Ground state of a quantum graph with two independent loops and eight Dirichlet ends

The wires are AB, AD, BC, CE, DF, DG, EJ, FH, FI, HJ, IK, IL, KL, AO, BO, CO, EO, HO, JO, KO, LO of length 1. On each, the Hamiltonian is −d²/dx². At an end marked O, ψ = 0. At the vertices A to L, ψ is continuous and its outgoing slopes add up to zero. Bound the lowest level λ₁.

Bounds are rounded outwards (lower ones down, upper ones up), and the tabulated energies are rounded up. Gaps come from the printed bounds.

The total length is 21, and cutting DG would isolate a part from O, so rearrangement onto an interval with one free end gives λ₁ ≥ π²/1764 ≥ 0.00559.

The torsion function w solves −w″ = 1. Its vertex values, named after the vertices, obey Σ(own − neighbour's)/ℓ = Σℓ/2, summed over a vertex's wires, of lengths ℓ:

6A − 2B − 2D = 3
−2A + 6B − 2C = 3
−2B + 6C − 2E = 3
−2A + 6D − 2F − 2G = 3
−2C + 6E − 2J = 3
−2D + 6F − 2H − 2I = 3
−2D + 2G = 1
−2F + 6H − 2J = 3
−2F + 6I − 2K − 2L = 3
−2E − 2H + 6J = 3
−2I + 6K − 2L = 3
−2I − 2K + 6L = 3

So (A, B, C, D, E, F, G, H, I, J, K, L) = (420, 317, 282, 694, 280, 636, 777, 398, 567, 309, 408, 408)/166.

wire | ℓ | w, with x from the first end | maximum | ∫w | ∫w²
AB | 1 | 210/83 − 10x/83 − x²/2 | 2.530 at A | 2.3032 | 5.34
AD | 1 | 210/83 + 357x/166 − x²/2 | 4.181 at D | 3.4388 | 12.05
BC | 1 | 317/166 + 24x/83 − x²/2 | 1.951 at x = 24/83 | 1.8876 | 3.57
CE | 1 | 141/83 + 81x/166 − x²/2 | 1.818 at x = 81/166 | 1.7761 | 3.16
DF | 1 | 347/83 + 25x/166 − x²/2 | 4.192 at x = 25/166 | 4.0894 | 16.73
DG | 1 | 347/83 + x − x²/2 | 4.681 at G | 4.5141 | 20.40
EJ | 1 | 140/83 + 56x/83 − x²/2 | 1.914 at x = 56/83 | 1.8574 | 3.45
FH | 1 | 318/83 − 155x/166 − x²/2 | 3.831 at F | 3.1978 | 10.40
FI | 1 | 318/83 + 7x/83 − x²/2 | 3.835 at x = 7/83 | 3.7068 | 13.76
HJ | 1 | 199/83 − 3x/83 − x²/2 | 2.398 at H | 2.2129 | 4.92
IK | 1 | 567/166 − 38x/83 − x²/2 | 3.416 at I | 3.0201 | 9.20
IL | 1 | 567/166 − 38x/83 − x²/2 | 3.416 at I | 3.0201 | 9.20
KL | 1 | 204/83 + x/2 − x²/2 | 2.583 at x = 1/2 | 2.5412 | 6.46
AO | 1 | 210/83 − 337x/166 − x²/2 | 2.530 at A | 1.3484 | 2.35
BO | 1 | 317/166 − 117x/83 − x²/2 | 1.910 at B | 1.0382 | 1.38
CO | 1 | 141/83 − 199x/166 − x²/2 | 1.699 at C | 0.9327 | 1.11
EO | 1 | 140/83 − 197x/166 − x²/2 | 1.687 at E | 0.9267 | 1.10
HO | 1 | 199/83 − 315x/166 − x²/2 | 2.398 at H | 1.2821 | 2.12
JO | 1 | 309/166 − 113x/83 − x²/2 | 1.861 at J | 1.0141 | 1.32
KO | 1 | 204/83 − 325x/166 − x²/2 | 2.458 at K | 1.3122 | 2.23
LO | 1 | 204/83 − 325x/166 − x²/2 | 2.458 at L | 1.3122 | 2.23

For a positive function, the least value of −w″/w is a lower bound (Barta), so λ₁ ≥ 1/max w ≥ 0.2136. As a trial state, w gives λ₁ ≤ ∫w/∫w² ≈ 46.732/132.48, at most 0.3528.

Grounding one more vertex (ψ = 0 there) gives a lowest level of at most λ₂. The new torsion function peaks at 3.154 for A, 4.134 for B, 4.463 for C, 2.427 for D, 4.524 for E, 2.307 for F, 2.978 for G, 3.880 for H, 105/29 for I, 4.404 for J, 4.211 for K and 4.211 for L. With F grounded it has A = 492/305, B = 187/122, C = 453/305, D = 551/305, E = 434/305, G = 1407/610, H = 283/305, I = 3/2, J = 783/610, K = 3/2, L = 3/2 and peaks at G, so Barta gives λ₂ ≥ 0.433.

The energy of w is 46.732/132.48 ≈ 0.35275, and its variance is 21/132.48 − 0.35275² ≈ 0.0341. Temple's bound is 0.35275 − 0.0341/(0.433 − 0.35275), which leaves nothing. Each further step solves −v″ = w and replaces w by v. The table gives its energy and variance, and Temple's bound both with λ₂ ≥ 0.433 and with λ₂ ≥ 0.671, which an exact count of levels proves.

step | upper | variance | lower, with 0.433 | with 0.671 | smaller gap/upper | time so far
1 | 0.3528 | 0.0341 | no bound | 0.2456 | 30% | <1 ms
2 | 0.32876 | 0.00198 | 0.3097 | 0.3229 | 1.8% | 3 ms
3 | 0.32587 | 0.000247 | 0.32356 | 0.32515 | 0.22% | 6 ms
4 | 0.3255001 | 3.17×10⁻⁵ | 0.325205 | 0.325408 | 0.028% | 8 ms